LiH₃⁵⁺ as an irregular planar cluster: a lower bound from the local energy of a combination of Slater functions

An electron moves around these fixed nuclei, with positions (x, y, z) in bohr:
  1: charge 3 at (−0.1, 0.1, 0)
  2: charge 1 at (−0.3, −0.9, 0)
  3: charge 1 at (0.9, −1.2, 0)
  4: charge 1 at (1.4, −0.1, 0)
E is the ground-state energy. In atomic units, without the constant repulsion between the nuclei, H = −∇²/2 + V, where V is the sum over the nuclei of −(charge)/(distance from the nucleus). Write Δ for ∇².
A variational calculation with many Gaussians gives E ≈ −6.799 (computed). The task is to prove a lower bound without a basis set.

Terms that are alike share a coefficient, and are written as sums:
  Σ is over all the nuclei
  Σ_A is over nucleus 1
  Σ_B is over nucleus 2
  Σ_C is over nucleus 3
  Σ_D is over nucleus 4
  Σ_K is over the pair (1, 2), 1.0 apart
  Σ_L is over the pair (3, 4), 1.2 apart
  Σ_M is over the pair (2, 3), 1.2 apart
  Σ_N is over the pair (1, 4), 1.5 apart
  Σ_O is over the pair (1, 3), 1.6 apart
  Σ_T is over the triple (1, 2, 3)
Inside a sum, a, b and d are the electron's distances from the first, second and third nucleus. So |∇a| = 1 and Δa = 2/a, and c = ∇a·∇b is the cosine of the angle between the directions to the two nuclei. Also r² = x² + y² + z².

For a positive function P, which may have cusps but no kink across a surface, the local energy of φ = P is
  W = Hφ/φ = V − ΔP/(2P).
For any state ψ, integration by parts gives ⟨ψ|H − W|ψ⟩ = ∫|∇ψ − ψ∇φ/φ|²/2 ≥ 0, so E ≥ inf W (Barta's inequality). If P is a linear combination of fixed functions, W ≥ a given bound is one linear constraint on the coefficients for each point, so the best bound comes from linear programs, and needs no integrals. Only a few constraints are active. Adding a multiple of f to P changes W at the rate ((V − W)f − Δf/2)/P. The sum of these rates, weighted by the active constraints' Lagrange multipliers, is the rate at which the best bound starts to change, so it gives the coefficient's sign. The exception is an f that outgrows P far away, as a negative coefficient would then make P negative. Limits are for ε → 0⁺. Where W diverges, the constraint is that its leading coefficient is not negative, and the rates are those of that coefficient. The rates use the printed coefficients. Multipliers and optimized values are only computed. The multipliers add up to 1, apart from those where W diverges, and negligible ones are left out. “Proved” means that P > 0 and W ≥ the bound were verified for all configurations by interval arithmetic on boxes, with 1/r as a coordinate far away, and with each pole bounded through its coefficient. Proved bounds are rounded down, and the gaps and their percentages come from the bounds and E as printed.

Far away, W tends to −k²/2 if P falls off as exp(−kr), so the bound can only approach E if k ≤ √(−2E) ≈ 3.69. Start with equal orbitals on all the nuclei, P = Σ(exp(−3.2a)). At a nucleus, W has a pole with coefficient 3.2/P minus the charge. For one nucleus of each kind:
  nucleus 1: P ≈ 1.051, coefficient 0.045
  nucleus 2: P ≈ 1.060, coefficient 2.019
  nucleus 3: P ≈ 1.045, coefficient 2.062
  nucleus 4: P ≈ 1.031, coefficient 2.104
No pole is negative, and E ≥ −8.9 is proved, which leaves a gap of 2.1 to the computed E. W is lowest at (−0.01, −0.28, 0), 0.39 from nucleus 1, which is constraint (1).

Each new term comes from a scan of simple ones, with exponents and constants sized from the variational calculation. Every candidate in turn is added, with all the coefficients roughly optimized, and is set aside if that fails or makes them very large. One of the rest is picked by how close its bound comes to the computed E, with a penalty for a long formula. The other candidates shown are sampled afterwards, favouring those that gain, but leaving out any that beat it or nearly tie. Pairs of the candidates shown are tried too, though some may be skipped. A pair is kept only if it looks clearly better than those tried that include the term picked and have no tiny coefficient. The search also tries dropping a term that it added earlier. These tries are reported only when they are adopted.

Round 1. About 190 candidates are tried for a term βf, including these:
  f = Σ_B(a³ exp(−3.2a)), Δf = Σ_B((12a − 25.6a² + 10.24a³) exp(−3.2a)). It outgrows P far away, so β ≥ 0.
  f = Σ_L((a + b)² exp(−1.6a − 1.6b)), Δf = Σ_L((4(a + b)/a − 3.2(a + b)²/a + 4(a + b)/b − 3.2(a + b)²/b + 4(1 + c) − 12.8(1 + c)(a + b) + 5.12(1 + c)(a + b)²) exp(−1.6a − 1.6b)). It outgrows P far away, so β ≥ 0.
  f = Σ_B(exp(−6a)), Δf = Σ_B((36 − 12/a) exp(−6a)).
  f = Σ_C(a³ exp(−3.2a)), Δf = Σ_C((12a − 25.6a² + 10.24a³) exp(−3.2a)). It outgrows P far away, so β ≥ 0.
  f = Σ_O(exp(−3.2a)/(1 + b)), Δf = Σ_O((−6.4/(a(1 + b)) + 10.24/(1 + b) − 2/(b(1 + b)²) + 6.4c/(1 + b)² + 2/(1 + b)³) exp(−3.2a)).
  f = Σ_O(exp(−3.2a − 1.6b)), Δf = Σ_O((−6.4/a − 3.2/b + 2.56(5 + 4c)) exp(−3.2a − 1.6b)).
  f = Σ_B(a exp(−6a)), Δf = Σ_B((2/a − 24 + 36a) exp(−6a)).
With all the coefficients optimized again:
  f | rate at (1) | best β | bound
  Σ_B(a³ exp(−3.2a)) | −0.085 | no gain (meaning under about 1% of what is left to gain)
  Σ_L((a + b)² exp(−1.6a − 1.6b)) | −0.29 | no gain
  Σ_B(exp(−6a)) | −0.43 | −0.43 | −8.67
  Σ_C(a³ exp(−3.2a)) | −0.048 | no gain
  Σ_O(exp(−3.2a)/(1 + b)) | 0.77 | 11 | −7.75
  Σ_O(exp(−3.2a − 1.6b)) | 0.48 | 4.7 | −8.20
  Σ_B(a exp(−6a)) | −0.12 | −3.2 | −8.47
Keep Σ_O(exp(−3.2a)/(1 + b)), so that P = Σ(exp(−3.2a)) + β Σ_O(exp(−3.2a)/(1 + b)).
With β = 10, E ≥ −7.76 is proved, which leaves a gap of 0.96.
At the optimum, the active constraint is:
  (1) (−0.38, −0.39, 0), 0.52 from nucleus 2: multiplier 1

Round 2. About 190 candidates are tried for a term γf, including these:
  f = Σ_O(b² exp(−3.2a)), Δf = Σ_O((6 − 6.4b²/a + 10.24b² − 12.8bc) exp(−3.2a)). It outgrows P far away, so γ ≥ 0.
  f = Σ_T(exp(−1.1a − 1.1b − 1.1d)).
  f = Σ_O((b² − a²) exp(−6b)), Δf = Σ_O((12a²/b − 36b − 36a² + 24ac + 36b²) exp(−6b)).
  f = Σ_T((a + b + d) exp(−1.1a − 1.1b − 1.1d)).
With all the coefficients optimized again:
  f | rate at (1) | best γ | bound
  Σ_O(b² exp(−3.2a)) | −0.61 | no gain
  Σ_T(exp(−1.1a − 1.1b − 1.1d)) | 0.14 | 5.7 | −7.49
  Σ_O((b² − a²) exp(−6b)) | −0.0012 | no gain
  Σ_T((a + b + d) exp(−1.1a − 1.1b − 1.1d)) | 0.28 | 1.8 | −7.47
Keep Σ_T((a + b + d) exp(−1.1a − 1.1b − 1.1d)), so that P = Σ(exp(−3.2a)) + β Σ_O(exp(−3.2a)/(1 + b)) + γ Σ_T((a + b + d) exp(−1.1a − 1.1b − 1.1d)).
With γ = 2 and β = 20, E ≥ −7.48 is proved, which leaves a gap of 0.68.
At the optimum, the active constraints are:
  (1) (−0.32, 0.25, 0), 0.27 from nucleus 1: multiplier 0.55
  (2) (−0.39, −0.36, 0), 0.54 from nucleus 1: multiplier 0.45

Round 3. So far k = 3.2. Try other values in P = Σ(exp(−ka)) + β Σ_O(exp(−ka)/(1 + b)) + γ Σ_T((a + b + d) exp(−ka/3 − kb/3 − kd/3)), with k/3 rounded up to two digits, optimizing the coefficients for each:
  k = 2.6: no bound
  k = 2.9: no bound
  k = 3.2: −7.47
  k = 3.4: −7.65
  k = 3.6: set aside (meaning that the optimization failed, or made a coefficient far larger)
So k stays at 3.2.

Round 4. About 190 candidates are tried for a term δf, including these:
  f = Σ_O(b² exp(−3.2a)). It outgrows P far away, so δ ≥ 0.
  f = Σ_L(exp(−3.2b)/(1 + a)), Δf = Σ_L((−6.4/(b(1 + a)) + 10.24/(1 + a) − 2/(a(1 + a)²) + 6.4c/(1 + a)² + 2/(1 + a)³) exp(−3.2b)).
  f = Σ_N((a − b) exp(−3.2a)), Δf = Σ_N((2/a − 2/b − 12.8 + 6.4b/a + 10.24a − 10.24b + 6.4c) exp(−3.2a)).
  f = Σ_A(exp(−3.2a)/(0.5 + a)), Δf = Σ_A((−6.4/(a(0.5 + a)) + 10.24/(0.5 + a) − 2/(a(0.5 + a)²) + 6.4/(0.5 + a)² + 2/(0.5 + a)³) exp(−3.2a)).
  f = Σ_L(exp(−3.2b)/(0.5 + a)), Δf = Σ_L((−6.4/(b(0.5 + a)) + 10.24/(0.5 + a) − 2/(a(0.5 + a)²) + 6.4c/(0.5 + a)² + 2/(0.5 + a)³) exp(−3.2b)).
With all the coefficients optimized again:
  f | rates at (1), (2) | weighted sum | best δ | bound
  Σ_O(b² exp(−3.2a)) | 1.5, −0.34 | 0.67 | 0.87 | −7.35
  Σ_L(exp(−3.2b)/(1 + a)) | −0.0035, −0.0031 | −0.0033 | no gain
  Σ_N((a − b) exp(−3.2a)) | −0.55, 0.021 | −0.29 | −0.34 | −7.38
  Σ_A(exp(−3.2a)/(0.5 + a)) | 0.026, −0.21 | −0.080 | −0.15 | −7.46
  Σ_L(exp(−3.2b)/(0.5 + a)) | −0.0043, −0.0041 | −0.0042 | no gain
Keep Σ_O(b² exp(−3.2a)), so that P = Σ(exp(−3.2a)) + β Σ_O(exp(−3.2a)/(1 + b)) + γ Σ_T((a + b + d) exp(−1.1a − 1.1b − 1.1d)) + δ Σ_O(b² exp(−3.2a)).
With δ = 0.9, γ = 12 and β = 66, E ≥ −7.35 is proved, which leaves a gap of 0.55.
At the optimum, the active constraints are:
  (1) (−0.37, −0.25, 0), 0.44 from nucleus 1: multiplier 0.68
  (2) (−0.31, 0.11, 0), 0.21 from nucleus 1: multiplier 0.25
  (3) (−0.27, −0.64, 0), 0.26 from nucleus 2: multiplier 0.07

Round 5. About 190 candidates are tried for a term ηf, including these:
  f = Σ_M(exp(−2.56a − 0.64b)), Δf = Σ_M((−5.12/a − 1.28/b + 0.4096(17 + 8c)) exp(−2.56a − 0.64b)).
  f = Σ_D(a² exp(−6a)), Δf = Σ_D((6 − 36a + 36a²) exp(−6a)).
  f = Σ_K(exp(−3.2a − 1.6b)), Δf = Σ_K((−6.4/a − 3.2/b + 2.56(5 + 4c)) exp(−3.2a − 1.6b)).
  f = Σ_O((a − b) exp(−3.2a)), Δf = Σ_O((2/a − 2/b − 12.8 + 6.4b/a + 10.24a − 10.24b + 6.4c) exp(−3.2a)).
  f = Σ_K(exp(−2.56a − 0.64b)), Δf = Σ_K((−5.12/a − 1.28/b + 0.4096(17 + 8c)) exp(−2.56a − 0.64b)).
With all the coefficients optimized again:
  f | rates at (1), (2), (3) | weighted sum | best η | bound
  Σ_M(exp(−2.56a − 0.64b)) | −0.019, −0.017, 0.19 | −0.0039 | −1.4 | −7.34
  Σ_D(a² exp(−6a)) | −0.000092, −0.00011, −0.00016 | −0.00010 | no gain
  Σ_K(exp(−3.2a − 1.6b)) | 0.047, 0.0069, 0.078 | 0.039 | 3.2 | −7.25
  Σ_O((a − b) exp(−3.2a)) | 0.043, −0.16, 0.079 | −0.0052 | no gain
  Σ_K(exp(−2.56a − 0.64b)) | 0.056, 0.0035, 0.049 | 0.042 | 1.7 | −7.26
Keep Σ_K(exp(−3.2a − 1.6b)), so that P = Σ(exp(−3.2a)) + β Σ_O(exp(−3.2a)/(1 + b)) + γ Σ_T((a + b + d) exp(−1.1a − 1.1b − 1.1d)) + δ Σ_O(b² exp(−3.2a)) + η Σ_K(exp(−3.2a − 1.6b)).
With η = 3, δ = 0.9, γ = 8 and β = 34, E ≥ −7.26 is proved, which leaves a gap of 0.46.
At the optimum, the active constraints are:
  (1) (0.8, 0.19, 0), 0.67 from nucleus 4: multiplier 0.58
  (2) (−0.28, 0.04, 0.12), 0.22 from nucleus 1: multiplier 0.37
  (3) (0.05, 0.26, 0), 0.22 from nucleus 1: multiplier 0.05

Round 6. About 180 candidates are tried for a term ζf, including these:
  f = z² exp(−3.2√(0.5 + r²))/(0.5 + r²), Δf = (2/(0.5 + r²) − 22.4z²/((0.5 + r²)√(0.5 + r²)) − 14z²/(0.5 + r²)² + 10.24r²z²/(0.5 + r²)² + 16r²z²/((0.5 + r²)²√(0.5 + r²)) + 8r²z²/(0.5 + r²)³) exp(−3.2√(0.5 + r²)).
  f = Σ_N(exp(−1.6a − 1.6b)/(a + b)), Δf = Σ_N((−3.2/(a(a + b)) − 3.2/(b(a + b)) + 5.12(1 + c)/(a + b) − 2/(a(a + b)²) − 2/(b(a + b)²) + 6.4(1 + c)/(a + b)² + 4(1 + c)/(a + b)³) exp(−1.6a − 1.6b)).
  f = Σ_M((b − a) exp(−3.2b)), Δf = Σ_M((−2/a + 2/b − 12.8 + 6.4a/b − 10.24a + 10.24b + 6.4c) exp(−3.2b)).
  f = Σ_N(exp(−3a − 3b)), Δf = Σ_N((−6/a − 6/b + 18 + 18c) exp(−3a − 3b)).
  f = Σ_M(exp(−2.56a − 0.64b)).
  f = Σ_N(exp(−3.2a)/(0.5 + b)), Δf = Σ_N((−6.4/(a(0.5 + b)) + 10.24/(0.5 + b) − 2/(b(0.5 + b)²) + 6.4c/(0.5 + b)² + 2/(0.5 + b)³) exp(−3.2a)).
With all the coefficients optimized again:
  f | rates at (1), (2), (3) | weighted sum | best ζ | bound
  z² exp(−3.2√(0.5 + r²))/(0.5 + r²) | −0.017, −0.012, −0.017 | −0.015 | −2.5 | −7.222
  Σ_N(exp(−1.6a − 1.6b)/(a + b)) | 0.20, −0.017, 0.0018 | 0.11 | 5.4 | −7.136
  Σ_M((b − a) exp(−3.2b)) | 0.0099, −0.0034, −0.0022 | 0.0044 | no gain
  Σ_N(exp(−3a − 3b)) | 0.044, −0.0033, 0.0022 | 0.024 | 23 | −7.143
  Σ_M(exp(−2.56a − 0.64b)) | −0.0069, −0.032, −0.018 | −0.017 | −1.6 | −7.223
  Σ_N(exp(−3.2a)/(0.5 + b)) | 0.073, −0.0080, 0.052 | 0.042 | 9.6 | −7.154
Some of their pairs, including the one that looked best, as ζf + κg:
  f | g | best ζ, κ | bound
  z² exp(−3.2√(0.5 + r²))/(0.5 + r²) | Σ_M((b − a) exp(−3.2b)) | −2.5, 0.52 | −7.22
  Σ_N(exp(−1.6a − 1.6b)/(a + b)) | Σ_N(exp(−3a − 3b)) | 17, −46 | −7.13
  z² exp(−3.2√(0.5 + r²))/(0.5 + r²) | Σ_N(exp(−3.2a)/(0.5 + b)) | 17, 33 | −7.09
  Σ_M(exp(−2.56a − 0.64b)) | Σ_N(exp(−3.2a)/(0.5 + b)) | −1.3, 3.1 | −7.14
Keep z² exp(−3.2√(0.5 + r²))/(0.5 + r²) and Σ_N(exp(−3.2a)/(0.5 + b)), so that P = Σ(exp(−3.2a)) + β Σ_O(exp(−3.2a)/(1 + b)) + γ Σ_T((a + b + d) exp(−1.1a − 1.1b − 1.1d)) + δ Σ_O(b² exp(−3.2a)) + η Σ_K(exp(−3.2a − 1.6b)) + ζz² exp(−3.2√(0.5 + r²))/(0.5 + r²) + κ Σ_N(exp(−3.2a)/(0.5 + b)).
With κ = 30, ζ = 15, η = 40, δ = 4, γ = 11 and β = 66, E ≥ −7.1 is proved, which leaves a gap of 0.30.

In all, P = Σ(exp(−3.2a)) + 66 Σ_O(exp(−3.2a)/(1 + b)) + 11 Σ_T((a + b + d) exp(−1.1a − 1.1b − 1.1d)) + 4 Σ_O(b² exp(−3.2a)) + 40 Σ_K(exp(−3.2a − 1.6b)) + 15z² exp(−3.2√(0.5 + r²))/(0.5 + r²) + 30 Σ_N(exp(−3.2a)/(0.5 + b))
gives E ≥ −7.1. The gap is 4.4% of the binding energy, −E.